Free energy of a sixteen-vertex model on the square lattice

Each edge of the infinite square lattice is empty (0) or carries a bond (1). A vertex has Boltzmann weight 2 with no bond; 1 with one bond; 3 with two bonds at a right angle or four bonds; and is otherwise forbidden. Bound κ = lim Z^(1/N), where Z sums these weights on a rectangle of N vertices, with the outgoing edges free. The free energy per vertex is −kT ln κ.

Bounds are rounded outwards (lower ones down, upper ones up), and the gaps between them come from the printed numbers.

Let λₙ and μₙ be the growth factors of Z per row on an open strip and on a cylinder, with rows of n vertices. Building Z column by column instead uses a matrix S that is symmetric, because the weights are mirror symmetric. Rayleigh's principle for S, with half of a strip as trial vector, gives κ^(n−m) ≥ λₙ/λₘ for even m < n, and tr Sⁿ gives κⁿ ≤ μₙ for even n (Calkin–Wilf).

Each growth factor is the top eigenvalue of a transfer matrix T, in which a row stands for the n edges that lead to the next. Rows equivalent under spatial symmetry form one class. Entry (i, j) sums the weights of all rows of class j that can follow one of class i. Rows that are forbidden, or that nothing can follow, are left out.

With no vertices a row is one free edge, so λ₀ = 2.
Strip of 1, on 0, 1: T = [4 7; 7 3], so λ₁ = (7 + √197)/2 ≈ 10.518.
Strip of 2, on 00, 01, 11: T = [10 30 25; 15 28 9; 25 18 9] has the characteristic factor x³ − 47x² − 615x + 7150, so λ₂ ≈ 55.733.
Cylinder of 2, joined both ways round, on 00, 01, 11: T = [6 16 19; 8 19 0; 19 0 9] has the characteristic factor x³ − 34x² − 150x + 6985, so μ₂ ≈ 31.813.
Strip of 3, on 000, 001, 010, 011, 101, 111: T = [24 74 27 102 56 88; 37 65 51 115 12 36; 27 102 3 18 88 27; 51 115 9 36 36 27; 56 24 88 72 0 0; 88 72 27 54 0 27] maps (57, 50, 41, 45, 38, 45) to (16853, 14701, 12131, 13229, 11240, 13368), so 13229/45 ≤ λ₃ ≤ 13368/45. Numerically, λ₃ ≈ 295.00.
Cylinder of 3, on 000, 001, 011, 111: T = [14 51 78 28; 17 55 46 27; 26 46 54 0; 28 81 0 27] maps (8, 7, 6, 7) to (1133, 986, 854, 980), so 980/7 ≤ μ₃ ≤ 854/6. Numerically, μ₃ ≈ 141.32.
Strip of 4, on 0000, 0001, 0010, 0011, 0101, 0110, 0111, 1001, 1011, 1111: T = [58 178 138 254 204 117 372 137 382 313; 89 158 229 254 209 186 367 33 138 117; 69 229 126 213 198 27 117 191 349 108; 127 254 213 340 90 81 189 99 153 108; 102 209 198 90 313 36 108 39 117 0; 117 372 54 162 72 9 54 313 216 81; 186 367 117 189 108 27 108 117 108 81; 137 66 382 198 78 313 234 9 54 81; 191 138 349 153 117 108 108 27 81 0; 313 234 216 216 0 81 162 81 0 81] maps (46, 39, 35, 38, 26, 33, 33, 35, 29, 34) to (72048, 60741, 54987, 58947, 40841, 51860, 51390, 54484, 45661, 52900), so 58947/38 ≤ λ₄ ≤ 45661/29. Numerically, λ₄ ≈ 1562.3.
Cylinder of 4, on 0000, 0001, 0011, 0101, 0111, 1111: T = [34 168 284 92 392 199; 42 194 232 101 271 27; 71 232 316 18 108 81; 46 202 36 199 54 0; 98 271 108 27 162 0; 199 108 324 0 0 81] maps (26, 19, 20, 11, 16, 19) to (20821, 15378, 16039, 8807, 12746, 15245), so 12746/16 ≤ μ₄ ≤ 15378/19. Numerically, μ₄ ≈ 802.78.

Each eigenvalue lies between a Rayleigh quotient and the largest ratio (Tv)ᵢ/vᵢ of a positive vector (Collatz–Wielandt), and what follows uses those enclosures unrounded, or the exact values. The table skips some odd n, takes the best m, and gives the least gap so far in ln κ over the estimated entropy, Δ ≈ 0.838 per vertex.
n | m | κ ≥ | κ ≤ | gap/Δ | time
1 | 0 | 5.2589 | – | – | <0.01 s
2 | 0 | 5.2788 | 5.6404 | 7.9% | <0.01 s
3 | 2 | 5.2931 | – | 7.6% | <0.01 s
4 | 2 | 5.2945 | 5.3230 | 0.64% | <0.01 s
5 | 4 | 5.2955 | – | 0.62% | <0.01 s
6 | 4 | 5.2956 | 5.2992 | 0.081% | <0.01 s
8 | 6 | 5.29577 | 5.29630 | 0.012% | <0.01 s
10 | 8 | 5.295779 | 5.295873 | 0.0021% | 0.01 s
12 | 10 | 5.295779 | 5.295798 | 0.00043% | 0.03 s
14 | 12 | 5.2957799 | 5.2957837 | 8.6×10⁻⁵% | 0.1 s
16 | 14 | 5.29577999 | 5.29578078 | 1.8×10⁻⁵% | 0.6 s

Parity matters here: λ₂/λ₁ = 5.2989 exceeds κ and μ₃^(1/3) = 5.209 is below κ. The trial vector may also weight the states 0, 1 along each side of the strip: (10, 9) lifts √(λ₂/λ₀) from 5.2788 to 5.2843, and (9, 8) lifts √(λ₄/λ₂) from 5.29459 to 5.29510.

Altogether 1.66691027 ≤ ln κ ≤ 1.66691043. With all weights raised to the powers 1 ∓ 0.001, μ₁₆ gives κ ≤ 5.29139584 and κ ≤ 5.30017080. As ln κ is convex in that power, chords to κ ≥ 5.29577999 bound its slope, the mean log weight per vertex: 0.82820 ≤ ⟨ln w⟩ ≤ 0.82878. So the entropy has 0.83813 ≤ ln κ − ⟨ln w⟩ ≤ 0.83872.